Testing nine moments of three qubits

X, Y, Z are Pauli matrices. Does any state have these means?
  (a) ⟨X₂⟩ = 0.2, ⟨X₃⟩ = −0.1, ⟨Z₁⟩ = 0.4, ⟨Z₃⟩ = −0.1, ⟨X₂X₃⟩ = 0.1, ⟨X₂Z₃⟩ = 0.9, ⟨Z₁X₂⟩ = −0.1, ⟨Z₁X₂X₃⟩ = 0.3, ⟨Z₁X₂Z₃⟩ = 0
  (b) ⟨X₂⟩ = −0.9, ⟨X₃⟩ = 0.3, ⟨Z₁⟩ = −0.5, ⟨Z₃⟩ = −0.4, ⟨X₂X₃⟩ = −0.5, ⟨X₂Z₃⟩ = 0.2, ⟨Z₁X₂⟩ = 0.3, ⟨Z₁X₂X₃⟩ = −0.1, ⟨Z₁X₂Z₃⟩ = −0.7
  (c) ⟨X₂⟩ = −0.1, ⟨X₃⟩ = −0.8, ⟨Z₁⟩ = 0.4, ⟨Z₃⟩ = 0.1, ⟨X₂X₃⟩ = 0.1, ⟨X₂Z₃⟩ = −0.5, ⟨Z₁X₂⟩ = −0.5, ⟨Z₁X₂X₃⟩ = 0.3, ⟨Z₁X₂Z₃⟩ = −0.1
  (d) ⟨X₂⟩ = 0.3, ⟨X₃⟩ = −0.5, ⟨Z₁⟩ = 0.2, ⟨Z₃⟩ = 0.2, ⟨X₂X₃⟩ = 0.1, ⟨X₂Z₃⟩ = −0.5, ⟨Z₁X₂⟩ = 0.5, ⟨Z₁X₂X₃⟩ = −0.2, ⟨Z₁X₂Z₃⟩ = −0.6

(a) For A = x₁ + x₂·X₂ + x₃·Z₁X₂ + x₄·X₃ + x₅·Z₃ with real x, every state has ⟨A†A⟩ = xᵀMx ≥ 0. Here Mᵢⱼ is the real part of ⟨Oᵢ†Oⱼ⟩, for the operators O in A:
  M₁₁ = 1; M₁₂ = ⟨X₂⟩; M₁₃ = ⟨Z₁X₂⟩; M₁₄ = ⟨X₃⟩; M₁₅ = ⟨Z₃⟩
  M₂₂ = 1; M₂₃ = ⟨Z₁⟩; M₂₄ = ⟨X₂X₃⟩; M₂₅ = ⟨X₂Z₃⟩
  M₃₃ = 1; M₃₄ = ⟨Z₁X₂X₃⟩; M₃₅ = ⟨Z₁X₂Z₃⟩
  M₄₄ = 1; M₄₅ = 0
  M₅₅ = 1
With the given numbers, M = [[1, 0.2, −0.1, −0.1, −0.1], [0.2, 1, 0.4, 0.1, 0.9], [−0.1, 0.4, 1, 0.3, 0], [−0.1, 0.1, 0.3, 1, 0], [−0.1, 0.9, 0, 0, 1]]. No principal 2 × 2 minor is negative. Completing squares,
  10xᵀMx = (1/10)(−x₁ + 9x₂ + 10x₅)² + (1/10)(−x₁ + 4x₂ + 10x₃ + 3x₄)² + (1/30)(33x₁ + 3x₂ − 2x₄)² + (1/8070)(45x₁ + 269x₄)² − (7196/269)x₁².

The squared forms are independent, so a negative coefficient makes xᵀMx negative for some x, and no state has these means. For example, A = 1 − 2X₂ + Z₁X₂ + 2Z₃ demands 10 − 4⟨X₂⟩ + 2⟨Z₁X₂⟩ + 4⟨Z₃⟩ − 4⟨Z₁⟩ − 8⟨X₂Z₃⟩ + 4⟨Z₁X₂Z₃⟩ ≥ 0, but 10 − 4·0.2 + 2·(−0.1) + 4·(−0.1) − 4·0.4 − 8·0.9 = −0.2.

(b) With the given numbers, M = [[1, −0.9, 0.3, 0.3, −0.4], [−0.9, 1, −0.5, −0.5, 0.2], [0.3, −0.5, 1, −0.1, −0.7], [0.3, −0.5, −0.1, 1, 0], [−0.4, 0.2, −0.7, 0, 1]]. Completing squares,
  10xᵀMx = (1/10)(3x₁ − 5x₂ − x₃ + 10x₄)² + (1/10)(−4x₁ + 2x₂ − 7x₃ + 10x₅)² + (1/500)(5x₁ − 41x₂ + 50x₃)² + (1/74500)(745x₁ − 629x₂)² − (5858/3725)x₂².

No state has these means: A = 2 + 2X₂ + Z₁X₂ + X₃ + Z₃ demands 11 + 8⟨X₂⟩ + 4⟨Z₁X₂⟩ + 4⟨X₃⟩ + 4⟨Z₃⟩ + 4⟨Z₁⟩ + 4⟨X₂X₃⟩ + 4⟨X₂Z₃⟩ + 2⟨Z₁X₂X₃⟩ + 2⟨Z₁X₂Z₃⟩ ≥ 0, but 11 + 8·(−0.9) + 4·0.3 + 4·0.3 + 4·(−0.4) + 4·(−0.5) + 4·(−0.5) + 4·0.2 + 2·(−0.1) + 2·(−0.7) = −0.2.

(c) With the given numbers, M = [[1, −0.1, −0.5, −0.8, 0.1], [−0.1, 1, 0.4, 0.1, −0.5], [−0.5, 0.4, 1, 0.3, −0.1], [−0.8, 0.1, 0.3, 1, 0], [0.1, −0.5, −0.1, 0, 1]]. Completing squares,
  10xᵀMx = (1/10)(−8x₁ + x₂ + 3x₃ + 10x₄)² + (1/10)(x₁ − 5x₂ − x₃ + 10x₅)² + (1/350)(35x₁ + 3x₂ − 25x₃)² + (1/35350)(239x₂ + 505x₃)² + (2908/505)x₂².

No square has a negative coefficient, which proves nothing by itself. But the means are those of |↑↑↑⟩ − 3|↑↓↑⟩ + 2|↑↓↓⟩ − |↓↑↓⟩ + |↓↓↑⟩ − 2|↓↓↓⟩ (with Z = 1 on ↑), of squared norm 20.

(d) With the given numbers, M = [[1, 0.3, 0.5, −0.5, 0.2], [0.3, 1, 0.2, 0.1, −0.5], [0.5, 0.2, 1, −0.2, −0.6], [−0.5, 0.1, −0.2, 1, 0], [0.2, −0.5, −0.6, 0, 1]]. Completing squares,
  10xᵀMx = (1/10)(−5x₁ + x₂ − 2x₃ + 10x₄)² + (1/10)(2x₁ − 5x₂ − 6x₃ + 10x₅)² + (2/75)(13x₁ − 2x₂ + 15x₃)² + (1/58350)(389x₁ + 779x₂)² − (2417/778)x₂².

No state has these means: A = 2 − X₂ − 2Z₁X₂ + X₃ − 2Z₃ demands 14 − 4⟨X₂⟩ − 8⟨Z₁X₂⟩ + 4⟨X₃⟩ − 8⟨Z₃⟩ + 4⟨Z₁⟩ − 2⟨X₂X₃⟩ + 4⟨X₂Z₃⟩ − 4⟨Z₁X₂X₃⟩ + 8⟨Z₁X₂Z₃⟩ ≥ 0, but 14 − 4·0.3 − 8·0.5 + 4·(−0.5) − 8·0.2 + 4·0.2 − 2·0.1 + 4·(−0.5) − 4·(−0.2) + 8·(−0.6) = −0.2.